The hyperfine ground state of an organic radical with 7 nuclei

A spin 1/2, S₁, has H = Σ A S₁·I (model values, MHz) with 3 × ¹⁴N (I = 1, A = 30), 1 × ¹H (I = 1/2, A = 8) and 3 × ¹H (I = 1/2, A = −40). Bound the lowest energy E₀.

Bounds are rounded outwards (lower ones down, upper ones up), term by term in the sums for δ. Errors come from the printed bounds.

E₀ is at least the sum of the minima of H's parts, and for spins a ≤ b a dot product lies between −a(b+1) and ab. Nucleus by nucleus, E₀ ≥ −3×30×(1/2)×(1 + 1) − 8×(1/2)×(1/2 + 1) − 3×40×(1/2)×(1/2) = −126.

Call the groups' total spins S₂ to S₄. A star of bonds has no sign problem, so by Perron–Frobenius the ground state has each at its largest size, K = 3×1 = 3 for S₂, 1/2 for S₃ and 3×1/2 = 3/2 for S₄. Lieb–Mattis gives its total spin, S = |3 + 1/2 − 3/2 − 1/2| = 3/2. The collinear state gives E₀ ≤ −(1/2)×(30×3 + 8×1/2 + 40×3/2) = −77, and group by group E₀ ≥ −30×(1/2)×(3 + 1) − 8×(1/2)×(1/2 + 1) − 40×(1/2)×(3/2) = −96.

Slice the couplings into nested layers, each with one coupling to a sum of spins S(…):
  22 S₁·S₂ ≥ −22×(1/2)×(3 + 1) = −44
  8 S₁·S(2,3) ≥ −8×(1/2)×(7/2 + 1) = −18
  −40 S₁·S₄ ≥ −40×(1/2)×(3/2) = −30
So E₀ ≥ −92.

The negative couplings give at least −30, and the positive ones can be treated better. For spin 1/2 and A > 0 the ground state has every group up and the central spin down, mixed with single flip-flops. Its energy is −ΣAK/2 − δ, where the secular equation reads δ = Σ A²K/(2ΣAK + 2δ − A). Here 2ΣAK = 188 and A²K = 30²×3 = 2700, 8²×1/2 = 32. The right side falls with δ, so upper and lower bounds alternate, starting from half the largest A:
  δ ≤ 15 gives δ ≥ 2700/188 + 32/210 ≥ 14.36 + 0.15 = 14.51
  δ ≥ 14.51 gives δ ≤ 2700/187.02 + 32/209.02 ≤ 14.44 + 0.16 = 14.6
So E₀ ≥ −30 − (188/4 + 14.6) = −91.6.

From above, couple spins of sizes a and b to c (a ⊗ b → c), step by step. In a coupled state Sᵢ acts as gᵢS(X) (projection theorem), with g = 1 at first. Joining X to Y adds the energy G times the product S(X)·S(Y), where G = Σ A gᵢgⱼ over the bonds between them:
  Align S(1,4) to 2: g = 1/4 for spin 1/2 and 3/4 for spin 3/2, inner bonds −40×0.75 = −30.
  S(1,4) with S₂, 2 ⊗ 3 → 1: product (2 − 6 − 12)/2 = −8, G = 30×(1/4) = 7.5, energy −60; g scales by (6 − 8)/2 = −1 and 2.
  S(1,2,4) with S₃, 1 ⊗ 1/2 → 3/2: product (3.75 − 2 − 0.75)/2 = 0.5, G = 8×(−1/4) = −2, energy −1.
So E₀ ≤ −30 − 60 − 1 = −91, with S = 3/2.

Diagonalizing 15 states certifies −91.412 ≤ E₀ ≤ −91.411 MHz. Measured from the upper end, and relative to the 14.411 that it gains below the collinear state, the errors are 240% for nuclei, 32% for groups, 4.1% for layers, 1.3% for δ and 2.9% for the coupled state. At total Sᶻ = 3/2, ⟨Sᶻ⟩ ≈ −0.283 for S₁, 2.176 for S₂, 0.471 for S₃ and −0.863 for S₄, which add up to it apart from rounding.